Sum-rule bounds on the Van Vleck susceptibility of FCCl

FCCl lies in the yz plane, with z pointing from C to Cl and F on the +y side. It has F–C = 1.29 Å, C–Cl = 1.76 Å and ∠FCCl = 107°. Ĥ is the Coulomb Hamiltonian of 8 electrons (24 more are frozen) in 8 orbitals: 11a′² 3a″² 12a′² 13a′² of Hartree–Fock (RHF) in aug-cc-pVDZ, and the 4 virtual combinations spanning their coupled response to a magnetic field along y. Its rounded integrals define a finite-basis problem, not the continuum one. Energies are in Eh, with totals counted from E(RHF) = −596.726 Eh. The Fock levels are 11a′ −0.687 (42% on Cl), 3a″ −0.508 (92% on Cl), 12a′ −0.507 (84% on Cl), 13a′ −0.433 (58% on C), v₁ 0.062 (84% on C), v₂ 0.320, v₃ 0.485 and v₄ 0.954. Percentages are uncertified weights of orbitals on atoms and, below, of vectors in excitations i → a of the RHF determinant (only the largest are listed).

ψ is the lowest of 900 ¹A′ states (in Cs). An excited state n, at ω above it, has strength s = |⟨n|L_y|ψ⟩|², with the electrons' angular momentum taken about the centre of nuclear charge. Bound ξ_yy = ½Σs/ω in atomic units, from the sums m_k = Σsωᵏ, which are expectation values in ψ, and a sharp floor under ω. Bounds are rounded outwards. Widths are taken from the printed bounds; other table entries, intermediate steps and diagnostics use unrounded values.

L_y takes ψ into 864 excited ¹A″ states, as 29% 3a″ → v₂, 18% 13a′ → v₁ and 18% 11a′ → v₄. The lowest (95% 13a′ → v₁) has ω ≥ Δ = 0.166. Both ψ and Δ come from an untimed diagonalization, and are then verified. The sums are m₀ = 10.4493, m₁ = 7.32344, m₂ = 6.75834 and m₃ = 7.29216. Putting every ω at Δ gives Unsöld's ξ_yy ≤ ½m₀/Δ = 5.2247/0.166 ≈ 31.5. The mean is a₁ = m₁/m₀ = 0.70085, so by convexity ξ_yy ≥ 5.2247/0.70085 ≈ 7.45. With the variance b₁² = m₂/m₀ − a₁² ≈ 0.15558, the worst case is a 2×2 matrix with elements a₁, b₁ and a* that has one level at Δ. That needs a* = 0.166 + 0.15558/(0.70085 − 0.166) ≈ 0.4569, so ξ_yy ≤ 5.2247/(0.70085 − 0.15558/0.4569) ≈ 14.50. From m₃ the true element is a₂ ≈ 0.8711, and 5.2247/(0.70085 − 0.15558/0.8711) ≈ 10.0 is a lower bound again. In general the sums through m_2k fix k Lanczos steps, and ξ_yy = ½m₀/(a₁ − b₁²/(a₂ − b₂²/…)). As the derivatives of 1/ω alternate in sign, this is too low when cut off after a_k (Gauss), and too high when closed by the a* that puts a pole at Δ (Radau):
k | a_k | b_k | a* | ξ_yy ≥ | ≤ | width/middle
1 | 0.7009 | 0.3944 | 0.4569 | 7.45 | 14.50 | 64%
2 | 0.8711 | 0.4443 | 0.6425 | 10.0 | 12.3 | 21%
3 | 0.7784 | 0.3911 | 1.292 | 11.63 | 12.19 | 4.7%
4 | 1.804 | 0.6421 | 0.9719 | 11.99 | 12.14 | 1.2%
5 | 1.768 | 0.9996 | 1.422 | 12.060 | 12.121 | 0.50%
6 | 2.077 | 0.9710 | 1.605 | 12.092 | 12.116 | 0.20%
7 | 2.703 | 1.061 | 1.192 | 12.1031 | 12.1123 | 0.076%
8 | 2.719 | 1.416 | 1.479 | 12.1058 | 12.1104 | 0.038%
9 | 2.612 | 1.324 | 1.714 | 12.1073 | 12.1096 | 0.019%

The 9 steps take 6 ms. At k = 2, Gauss puts the rounded strengths 6.33 at 0.382 and 4.12 at 1.190, and Radau 2.35 at 0.166, 5.99 at 0.676 and 2.10 at 1.373. The uncertified spectrum's main lines are 2.14 at 0.167 (95% 13a′ → v₁), 1.25 at 0.534 (79% 3a″ → v₂) and 4.06 at 0.717 (67% 12a′ → v₃). Radau's pole at Δ gives 58% of its bound, and the real level 53% of ξ_yy. The upper side has 8.1% of the unrounded slack.

For comparison, coupled Hartree–Fock with all electrons and all of aug-cc-pVDZ gives ξ_yy = 24.0 (uncertified).

Changing ∠FCCl from 107°, with new orbitals:
∠FCCl | Δ | m₀ | a₁ | b₁ | ξ_yy at k = 1 | at k = 9
90° | 0.186 | 9.289 | 0.6353 | 0.380 | [7.31, 13.25] | [11.7734, 11.7740]
120° | 0.144 | 11.41 | 0.7431 | 0.405 | [7.67, 16.27] | [12.6576, 12.6614]
140° | 0.097 | 12.02 | 0.7667 | 0.399 | [7.83, 20.63] | [13.576, 13.589]

So ξ_yy rises at each step from 90° to 140°.